A Delsarte–Yudin test of the tensor product of simplices with 8 and 9 vertices as a ground state of 1/r⁶ on S⁵⁵

N = 72 classical particles lie on the unit sphere in ℝ⁵⁶, and r is the chord between two. The energy E sums 1/r⁶ over all 2556 pairs, and E₀ is its minimum. The candidate is the tensor products of unit vectors to the vertices of regular simplices of 8 and 9 points.

Bounds are rounded outwards (lower ones down, upper ones up). Unlike other decimals, differences from a bound (also as percentages) use its printed value.

Inner products multiply. Changing a factor contributes −1/7 and −1/8 respectively, in 7 and 8 ways.

With t = x·y = 1 − r²/2, a pair has f(t) = 1/(2 − 2t)³. The zonal polynomials of S⁵⁵ are P₁ = t, P₂ = (56t² − 1)/55, P₃ = (58t³ − 3t)/55, P₄ = (1160t⁴ − 116t² + 1)/1045, P₅ = (248t⁵ − 40t³ + t)/209, … Decimals are calculated from unrounded values, and then rounded.
t | partners n | f | P₂ | P₃ | P₄ | P₅
−1/7 | 7 | 343/4096 | 1/385 | 89/18865 | −193/228095 | −689/3512663
−1/8 | 8 | 64/729 | −1/440 | 67/14080 | −271/535040 | −223/856064
1/56 | 56 | 21952/166375 | −1/56 | −85/87808 | 1133/1229312 | 5807/68841472
So E/N = ½ Σ n f = 4.33866. The candidate's structure factors S_k = 1 + Σ n P_k are S₁ = 0, S₂ = 0, S₃ = 783/770, S₄ = 597375/573496, S₅ = 1.0013, so it's a 2-design. Any configuration's S_k are sums of squares, and for h = Σ c_k P_k,
2E/N = 72c₀ − h(1) + Σ n (f − h) + Σ_(k≥1) c_k S_k.
A bound needs h ≤ f and c₁, c₂, … ≥ 0.

Interpolating f at its own −1/7, −1/7, −1/8, −1/8, 1/56, 1/56 gives Newton coefficients 343/4096, 7203/32768, 0.394939, 0.588178, 0.955239, 1.41672, and h = 0.139953 + 0.445188 P₁ + 0.90248 P₂ + 1.39122 P₃ + 1.52146 P₄ + 1.19393 P₅. It proves E₀/N ≥ 2.241, and misses the candidate by (c₃S₃ + c₄S₄ + c₅S₅)/2 ≈ 2.10.

In an ideal 2-design, the 71 partners would have Σt = −1, Σt² = 2/7. Radau quadrature puts them at −1 and the root of 98t + 1, with weights 0.28, 70.72. The divided differences of f at −1, −1/98, −1/98 are
order 0: 1/64, 117649/970299, 117649/970299
order 1: 0.106714, 0.360077
order 2: 0.255974
Newton's products expand as
t + 1 = 1 + P₁
(t + 1)(t + 1/98) = 11/392 + (99/98) P₁ + (55/56) P₂
So h = 0.129522 + 0.3653 P₁ + 0.251403 P₂. The slack f − h = (2401/512317872)(t + 1)(t + 1/98)²(100093 − 141644t + 54619t²)/(1 − t)³ is nonnegative on [−1, 1). Hence E₀/N ≥ (72c₀ − h(1))/2 ≈ (72 × 0.129522 − 0.74623)/2, and
4.2896 ≤ E₀/N ≤ 4.3387.

These bounds differ by 0.0491, which is 7.6% of the 0.648 saved over random positions. Of the slack, 41.1% comes from t = −1/7, 36.8% from t = −1/8 and 22.1% from t = 1/56. The candidate is not a ground state: numerical descent reaches a verified E/N ≤ 4.3105, which is below the candidate's E/N by 0.0282, or 57% of the gap. So 4.2896 ≤ E₀/N ≤ 4.3105.

Lower degrees give 4.255 (degree 1, contacts at −0.014).